Bounds on the spin states of ions of spin 1/2 and 3/2 joined by a ligand at 100°

The cluster has six orbitals and eight electrons, with model parameters in eV:
- ion A: orbital d₁ at ε = −2; U = 4
- ligand L: orbitals x and y at ε = −6; U = 3, J = 0.6
- ion B: orbitals d₁, d₂ and d₃ at ε = −6.8; U = 4, J = 0.8
Each atom has Σ εᵢnᵢ + U Σ nᵢ↑nᵢ↓, plus Kanamori's (U − 5J/2)nᵢnⱼ − 2J Sᵢ·Sⱼ + J(c†ᵢ↑c†ᵢ↓cⱼ↓cⱼ↑ + h.c.) for each pair of its orbitals. The hopping −t Σσ (c†ᵢσ cⱼσ + h.c.) has t = 0.77 for A(d₁)–L(x); t = −0.77 for B(d₁)–L(x); t = 0.64 for A(d₁)–L(y) and B(d₁)–L(y); t = 0.1 for A(d₁)–B(d₁).

E(S) is this finite model's lowest energy with total spin S, measured from −29.6 eV, the rounded minimum without hopping. Which spin is lowest, and how much of the Hilbert space does a proof need?

Bounds are rounded outwards (lower ones down, upper ones up, after a tiny safety margin that can shift even round values). Differences and percentages come from the printed numbers.

Write n(s) for an atom with n electrons and spin s. The atomic multiplets used below are
- A: 0(0) at 0; 1(1/2) at −2; 2(0) at 0
- L: 2(1) at −10.8; 2(0) at −9.6 and −8.4; 3(1/2) at −12; 4(0) at −12
- B: 2(1) at −12; 3(3/2) at −15.6; 3(1/2) at −13.2; 4(1) at −13.6; 4(0) at −12

Sort the states of spin S into classes by the multiplet on each atom. If a state's parts have lengths xₖ, then ⟨H⟩ ≥ Σ fₖxₖ² − 2Σ τₖₗxₖxₗ, where fₖ is class k's atomic energy and τₖₗ, for l < k, is the norm of the hopping between two classes. So this comparison matrix's lowest eigenvalue bounds E(S) from below. H also conserves the parity of the electron count in each of {A(d₁), L(x), L(y), B(d₁)}, B(d₂) and B(d₃), so each parity sector can have its own matrix, and E(S) is at least the least of their bounds. Numerically a lowest state lies in (even, odd, odd) for S = 1 and 2. There the matrix has 12 classes for S = 1 and four classes for S = 2.

class | A L B | f | τ to earlier rows, S = 1 | τ to earlier rows, S = 2 | x² at the bound, S = 1 | true weight
1 | 1(1/2) 4(0) 3(3/2) | 0 | – | – | 0.544 | 0.741
2 | 1(1/2) 3(1/2) 4(1) | 2 | 1.00 to 1 | 1.00 to 1 | 0.223 | 0.123
3 | 2(0) 3(1/2) 3(3/2) | 2 | 1.00 to 1, 0.100 to 2 | 1.00 to 1, 0.100 to 2 | 0.126 | 0.121
4 | 1(1/2) 4(0) 3(1/2) | 2.4 | 1.00 to 2 | no such state | 0.031 | 0.00002
5 | 1(1/2) 3(1/2) 4(0) | 3.6 | 1.00 to 4 | no such state | 0.002 | <10⁻⁵
6 | 0(0) 4(0) 4(1) | 4 | 0.115 to 1, 1.42 to 2, 0.0817 to 4 | no such state | 0.022 | 0.003
7 | 2(0) 3(1/2) 3(1/2) | 4.4 | 0.100 to 2, 1.00 to 4, 0.100 to 5 | no such state | 0.009 | 0.0002
8 | 2(0) 2(1) 4(1) | 5.2 | 1.00 to 2, 0.578 to 3, 0.818 to 7 | 1.00 to 2, 1.00 to 3 | 0.014 | 0.004
9 | 2(0) 4(0) 2(1) | 5.6 | 0.115 to 1, 1.16 to 3, 0.0817 to 4, 0.818 to 7 | no such state | 0.008 | 0.001
10 | 2(0) 2(0) 4(1) | 6.4 | 1.00 to 2, 0.818 to 3, 0.578 to 7 | no such state | 0.012 | 0.006
11 | 2(0) 2(1) 4(0) | 6.8 | 1.00 to 5, 1.00 to 7 | no such state | 0.0003 | <10⁻⁵
12 | 2(0) 2(0) 4(1) | 7.6 | 1.00 to 2, 0.818 to 3, 0.578 to 7 | no such state | 0.009 | 0.0004

With their entries unrounded, the matrices' lowest eigenvalues are at least −1.160 and −0.835. Next, keep all states below a cut in f. Alone they give an upper bound. Keeping their coupling to the rest, whose own block is replaced by floors from its comparison matrix, gives a lower bound. For S = 1 the cuts keep 1, 20, 52 and 96 of 105 states. The last row is a verified diagonalization, and the others took 0.2 s in all.

method | E(1) | E(2)
classes by charge alone | ≥ −1.469 | ≥ −0.854
classes by multiplet | ≥ −1.368 | ≥ −0.854
classes by multiplet and parity | ≥ −1.160 | ≥ −0.835
cut at 1 eV | [−1.160, 0.001] | [−0.835, 0.001]
cut at 3 eV | [−0.924, −0.735] | [−0.805, −0.730]
cut at 6 eV | [−0.820, −0.774] | [−0.805, −0.804]
cut at 10 eV | [−0.820, −0.819] | [−0.805, −0.804]
all states | [−0.8197, −0.8196] | [−0.8048, −0.8047]

For S = 1 the multiplet bound in the sector shown misses the last row's upper end by 0.3404 eV, or 42% of |E(1)|, which measures the gain from hopping. Making the true state's couplings between classes all negative changes nothing, so the slack comes from its parts not attaining the norms and floors. The ground state is a triplet, as the same diagonalization puts the spins not shown at or above 0.59 eV, and the quintet is 14.8 to 15.0 meV higher. Given its upper bound, the rows down to the cut at 3 eV already exclude the other spin shown.

With every hopping scaled, the bound by multiplet and parity and a numerical eigenvector give these brackets.

factor | E(1) | E(2) | width/|E(1)|
0.25 | [−0.0654, −0.0619] | [−0.06224, −0.06135] | 5.7%
0.5 | [−0.274, −0.236] | [−0.2391, −0.2330] | 16%
1.5 | [−2.497, −1.587] | [−1.612, −1.549] | 57%
2 | [−4.033, −2.457] | [−2.480, −2.384] | 64%